Casimir bounds for a Heisenberg magnet on the infinite edge-decorated cubic lattice

Site i has spin sᵢ and spin vector Sᵢ (ħ = 1), for which its name also stands. Letters name the sites of a cell, subscripts give the cell's coordinates, and H is the sum of h over all translations. Enclose the ground-state energy per cell, e₀, for
  (a) h = a₀₀₀·b₀₀₀ + a₀₀₀·c₀₀₀ + a₀₀₀·d₀₀₀ + 2a₁₀₀·b₀₀₀ + 2a₀₁₀·c₀₀₀ + 2a₀₀₁·d₀₀₀, with spin 1/2 on site a; 1 on sites b, c and d
  (b) h = a₀₀₀·b₀₀₀ + a₀₀₀·c₀₀₀ + a₀₀₀·d₀₀₀ + 2a₁₀₀·b₀₀₀ + 2a₀₁₀·c₀₀₀ + 2a₀₀₁·d₀₀₀, with all spins 3/2
  (c) h = 2a₀₀₀·b₀₀₀ + 2a₀₀₀·c₀₀₀ + 2a₀₀₀·d₀₀₀ + a₁₀₀·b₀₀₀ + a₀₁₀·c₀₀₀ + a₀₀₁·d₀₀₀, with all spins 1/2

Bounds are rounded outwards (lower ones down, upper ones up). Percentages come from the rounded numbers as printed.

(a) Giving each term its own lowest eigenvalue, e₀ ≥ −9. Larger blocks can do better, and the addition of angular momenta solves some of them. Translates of a term count as the same term.

If the spins of two groups of sites add up to p ≥ q, the scalar product of their spin vectors is at least −q(p + 1). Allowing stars (a site with some of its neighbours), write h as the sum of the left sides in
  a₁₁₁·(d₁₁₀ + c₁₀₁ + b₀₁₁) ≥ −(1/2)·4 = −2
  a₁₁₁·(d₁₁₀ + c₁₀₁ + b₀₁₁ + b₁₁₁ + c₁₁₁ + d₁₁₁) ≥ −(1/2)·7 = −7/2
The shared terms add up: 1 + 1 = 2 for a₀₀₁·d₀₀₀, a₀₁₀·c₀₀₀, a₁₀₀·b₀₀₀. So e₀ ≥ −11/2 = −5.5.

For an upper bound, take the state, repeated under the translations (x, y, z) with x + y even, with
  c₁₁₁ + b₀₂₁ + d₁₂₁ (spin 3) and a₁₂₁ coupled to spin 5/2 up, with scalar product −2 and ⟨c₁₁₁ᶻ⟩ = ⟨b₀₂₁ᶻ⟩ = ⟨d₁₂₁ᶻ⟩ = 20/21, ⟨a₁₂₁ᶻ⟩ = −5/14
  d₂₂₁ + c₂₁₂ + b₁₂₂ (spin 3) and a₂₂₂ coupled to spin 5/2 up, with scalar product −2 and ⟨d₂₂₁ᶻ⟩ = ⟨c₂₁₂ᶻ⟩ = ⟨b₁₂₂ᶻ⟩ = 20/21, ⟨a₂₂₂ᶻ⟩ = −5/14
In a group of sites at its largest spin p, Sᵢ acts as sᵢ/p times the group's spin, and an inner bond gives sᵢsⱼ. The moments follow from a rule: if spins p and q are coupled to total spin S with Sᶻ = S, the first has the mean z component [S(S+1) + p(p+1) − q(q+1)]/(2S + 2). A bond between separate factors of the state gives ⟨Sᵢᶻ⟩⟨Sⱼᶻ⟩. Two cells give e₀ ≤ [(−5/14)·(20/21) + (−5/14)·(20/21) + (−5/14)·(20/21) + 2·(−2/3) + 2·(−2/3) + 2·(−2/3) + (−5/14)·(20/21) + (−5/14)·(20/21) − 2/3 + 2·(−2/3) + 2·(−2/3) + 2·(20/21)·(−5/14)]/2 = −34/7 ≤ −4.8571.

Hence −5.5 ≤ e₀ ≤ −4.8571, a gap of 13% of the trial energy's depth below the spectrum's mean (at 0).

(b) Term by term, e₀ ≥ −135/4.

Allowing stars, write h as the sum of the left sides in
  a₁₁₁·(d₁₁₀ + c₁₀₁ + b₀₁₁) ≥ −(3/2)·(11/2) = −33/4
  a₁₁₁·(d₁₁₀ + c₁₀₁ + b₀₁₁ + b₁₁₁ + c₁₁₁ + d₁₁₁) ≥ −(3/2)·10 = −15
Here 1 + 1 = 2 for a₀₀₁·d₀₀₀, a₀₁₀·c₀₀₀, a₁₀₀·b₀₀₀. So e₀ ≥ −93/4 = −23.25.

For an upper bound, take the state, repeated in every cell, with
  d₁₁₀ + c₁₀₁ + b₀₁₁ (spin 9/2) and a₁₁₁ coupled to spin 3 up, with scalar product −33/4 and ⟨d₁₁₀ᶻ⟩ = ⟨c₁₀₁ᶻ⟩ = ⟨b₀₁₁ᶻ⟩ = 11/8, ⟨a₁₁₁ᶻ⟩ = −9/8
This gives ⟨h⟩ = (−9/8)·(11/8) + (−9/8)·(11/8) + (−9/8)·(11/8) + 2·(−11/4) + 2·(−11/4) + 2·(−11/4) = −1353/64 ≤ −21.1406.

Hence −23.25 ≤ e₀ ≤ −21.1406, a gap of 10% of the trial energy's depth below the spectrum's mean (at 0).

(c) Term by term, e₀ ≥ −27/4.

Allowing stars, write h as the sum of the left sides in
  a₀₀₀·(b₀₀₀ + c₀₀₀ + d₀₀₀) ≥ −(1/2)·(5/2) = −5/4
  a₁₁₁·(d₁₁₀ + c₁₀₁ + b₀₁₁ + b₁₁₁ + c₁₁₁ + d₁₁₁) ≥ −(1/2)·4 = −2
Here 1 + 1 = 2 for a₀₀₀·b₀₀₀, a₀₀₀·c₀₀₀, a₀₀₀·d₀₀₀. So e₀ ≥ −13/4 = −3.25.

For an upper bound, take the state, repeated under the translations (x, y, z) with y even, with
  b₀₀₀ + c₀₀₀ + d₀₀₀ (spin 3/2) and a₀₀₀ coupled to spin 1 up, with scalar product −5/4 and ⟨a₀₀₀ᶻ⟩ = −1/4, ⟨b₀₀₀ᶻ⟩ = ⟨c₀₀₀ᶻ⟩ = ⟨d₀₀₀ᶻ⟩ = 5/12
  b₀₁₀ + c₀₁₀ + d₀₁₀ (spin 3/2) and a₀₁₀ coupled to spin 1 up, with scalar product −5/4 and ⟨a₀₁₀ᶻ⟩ = −1/4, ⟨b₀₁₀ᶻ⟩ = ⟨c₀₁₀ᶻ⟩ = ⟨d₀₁₀ᶻ⟩ = 5/12
Two cells give e₀ ≤ [2·(−5/12) + 2·(−5/12) + 2·(−5/12) + (5/12)·(−1/4) + (5/12)·(−1/4) + (5/12)·(−1/4) + 2·(−5/12) + 2·(−5/12) + 2·(−5/12) + (5/12)·(−1/4) + (5/12)·(−1/4) + (5/12)·(−1/4)]/2 = −45/16 = −2.8125.

Hence −3.25 ≤ e₀ ≤ −2.8125, a gap of 16% of the trial energy's depth below the spectrum's mean (at 0).